The ground-state spin of Fe₆ as a 6-site fragment of the face-centred cubic lattice

All 6 sites are Fe³⁺ (s = 5/2). H = Σ J Sᵢ·Sⱼ over 8 bonds (model values, cm⁻¹):
J = 50 on 1–2, 2–3, 2–5, 2–6, 3–4, 3–5, 3–6, 5–6
Without diagonalizing, which total spin from 0 to 15 has the least energy E(S)? M is the total Sᶻ.

Bounds are rounded outwards (lower ones down, upper ones up). Differences and the percentage come from the printed bounds.

Lieb–Mattis fails on the loop 2–3–5–2, with its 3 antiferromagnetic bonds. A best collinear state turns 2, 3 down and frustrates 2–3, 5–6, for an energy −2500 + 2×625 = −1250 and |M| = 5. Others tie with it at |M| = 0.

S(A) sums the spins on the sites A, and a ⊗ b → c gives the sizes of two spins and of their sum. In a coupled state Sᵢ acts as gᵢS(A) (projection theorem), with g = 1 at first. Joining A to B adds the energy K times the product S(A)·S(B), where K = Σ J gᵢgⱼ over the bonds between them:
  Align S(1,3) to 5: g = 1/2.
  Align S(2,4) to 5: g = 1/2.
  S₅ with S₆, 5/2 ⊗ 5/2 → 0: product (0 − 8.75 − 8.75)/2 = −8.75, K = 50, energy −437.5.
  S(1,3) with S(2,4), 5 ⊗ 5 → 0: product (0 − 30 − 30)/2 = −30, K = 3×50×(1/2)×(1/2) = 37.5, energy −1125.
So min E ≤ −437.5 − 1125 = −1562.5, with S = 0. A matrix-product state certifies E(0) ≤ −1575.6. Any sector with a lower bound above that is out.

Split H − 150M into solvable pieces, whose minima add up to a lower bound. M′ is a piece's own M:
  50 S₁·S₂ − 50M′ is least at 5/2 ⊗ 5/2 → 0: 50×(−8.75) − 50×0 = −437.5; likewise S₃·S₄
  25 S(2,3,5,6)² − 100M′ is least at spin 1: 25×2 − 100×1 = −50
The pieces' fields total 50 on 1, 4; 100 + 50 = 150 on 2, 3; 100 on 5, 6. The field missing on single spins costs at most 2×100×(5/2) + 2×50×(5/2) = 750. Subtract the squares' s(s+1) terms, 875. The sum is −2×437.5 − 50 − 750 − 875 = −2550, so at M = S, E(S) ≥ −2550 + 150S. That reaches −1575.6 at S ≈ 6.50, and excludes S ≥ 7.

A moment bound minimizes ⟨H⟩ requiring only ⟨O†O⟩ ≥ 0 for spin polynomials O of a given degree (at degree 3, scalars and vectors on connected sites), and that S² acts as S(S+1) in the moments used. Optimality adds two facts about a sector's lowest state: ⟨[H, Sᵢ·Sⱼ×Sₖ]⟩ = 0, and ⟨[O, [H, O]]⟩ ≥ 0 for O = Σ c Sᵢ·Sⱼ. Certified bounds on E(S) (costs are for S = 0), with a dash where one wasn't run:
S | multiplets | degree 1 (7 moments, <0.1 s) ≥ | degree 2 (51, <0.1 s) ≥ | + optimality (51, <0.1 s) ≥ | + degree 3 (154, 0.5 s) ≥ | trial ≤
0 | 111 | −1750.1 | −1576.7 | −1576.7 | −1575.7 | −1575.6
1 | 315 | −1750.1 | −1574.9 | −1572.3 | −1564.3 | −1561.9
2 | 475 | −1750.1 | −1573.1 | – | – | –
3 | 575 | −1750.1 | −1569.2 | – | – | –
4 | 609 | −1750.1 | −1558.3 | – | – | –
5 | 581 | −1750.1 | −1529.0 | – | – | –
6 | 505 | −1708.8 | −1401.4 | – | – | –
The spins not listed are already excluded.

Degree 1 removes none; degree 2 removes S = 1 to 6. E(0) is enclosed to 0.1 cm⁻¹ (0.0063% of 1575.6). So the ground state has S = 0. The lowest level of another spin lies between −1573.1 + 1575.6 = 2.5 and −1561.9 + 1575.7 = 13.8 cm⁻¹ higher.

Uncertified, symmetrized ⟨Sᵢ·Sⱼ⟩ at S = 0 in the last relaxation (trial state in brackets), for one bond of each symmetry class: −7.95 (−7.95) on 1–2, −6.86 (−6.87) on 2–3, 0.00 (0.00) on 2–5, −8.75 (−8.75) on 5–6.